Lower bounds from smaller clusters, for charges (−1, −1, −1, +3) of masses (5, 5, 5, 1)

Four point charges move in continuous three-dimensional space, with H = Σ pᵢ²/2mᵢ + Σᵢ<ⱼ qᵢqⱼ/rᵢⱼ and ħ = 1. Particles 1 to 4 have charges −1, −1, −1, +3 and masses 5, 5, 5, 1. E is the bottom of the spectrum, at zero total momentum. No exclusion principle is imposed, as if identical particles were bosons or all had different internal states. Labels such as 14 name groups of particles. Bound E by splitting H.

Bounds are rounded outwards (lower ones down, upper ones up). Gaps, and percentages of them, come from the printed numbers.

If H is split into pieces, E is at least the sum of their ground energies. An attraction −g/r with kinetic energy νk²/2, where the momentum k is conjugate to the separation, has the ground energy −g²/(2ν). An isolated pair has ν = 1/mᵢ + 1/mⱼ:
attracting pairs | g | ν | energy alone
14, 24, 34 | 3 | 1.2 | −3.75

Drop the repulsions (12, 13, 23) and divide each particle's kinetic energy equally among its attractions. Rounded down, the pairs get ν₁₄ = ν₂₄ = ν₃₄ = 8/15, so E ≥ −½[3 × 9/(8/15)] ≥ −25.313. Tuning the shares was found to gain under 1%.

At zero total momentum p₁ can be eliminated, and any combination Σcₙpₙ with cⱼ − cᵢ = 1 (and c₁ = 0) is conjugate to the separation of i and j. A semidefinite program picks
k₁₄ = 0.5p₂ + 0.5p₃ + p₄, ν₁₄ = 0.8
k₂₄ = −0.5p₂ + 0.5p₄, ν₂₄ = 0.8
k₃₄ = −0.5p₃ + 0.5p₄, ν₃₄ = 0.8
To three decimals, Σνk² is 0.4p₂² + 0.4p₃² + 1.2p₄² + 0.4p₂·p₃ + 0.4p₂·p₄ + 0.4p₃·p₄, and twice the kinetic energy is 0.4p₂² + 0.4p₃² + 1.2p₄² + 0.4p₂·p₃ + 0.4p₂·p₄ + 0.4p₃·p₄. Unrounded, the latter minus the former is positive semidefinite. So E ≥ −½[3 × 9/0.8] = −16.875.

A triple can also keep part of a repulsion. Each takes a positive part of the kinetic form, which fixes its three ν (rounded here, with their shares of the isolated values; the rest of each is spent in triples that lack that pair). Its energy is at least inf (hφ)/φ for its Hamiltonian h and any φ > 0 (Barta). Here log φ is a polynomial of 255 terms in compactified distances, and Bernstein expansions verify the infimum. With optimized shares:
124 (and likewise 134, 234): potential −1.5/r₁₄ − 1.5/r₂₄ + 1/r₁₂, with ν₁₄ = 0.5330 (44%), ν₂₄ = 0.5330 (44%), ν₁₂ = 0.1077 (27%). Its pair 14 alone would have −2.111, and the triple is above −3.0115.
So E ≥ −3 × 3.0115 ≥ −9.035.

From above, 200 correlated Gaussians give E ≤ −8.549, in ball arithmetic. Relative to that energy:
pieces | E ≥ | gap | seconds
pairs, equal shares | −25.313 | 196% | –
pairs, mixed momenta | −16.875 | 97% | 0.02
triples | −9.035 | 5.7% | 16
Thus −9.035 ≤ E ≤ −8.549, from the row for triples. Triples close 94% of the gap that pairs leave.

The rest is uncertified. The triples' own trial energies add up to −9.011, so up to about 4.9% of their gap comes from bounding them, and the rest from the splitting. With the repulsions dropped, the best triples would give about −16.3. In the Gaussian state the repulsion is 5.37 (12, 13, 23), or 64% of the pairs' gap of 8.326.

The relaxations' optimal ⟨1/r⟩, beside the Gaussian state's:
pairs | coupling | pairs' optimum | triples' optimum | Gaussians
12, 13, 23 | +1 | dropped | 1.7 | 1.79
14, 24, 34 | −3 | 3.75 | 2.6 | 2.50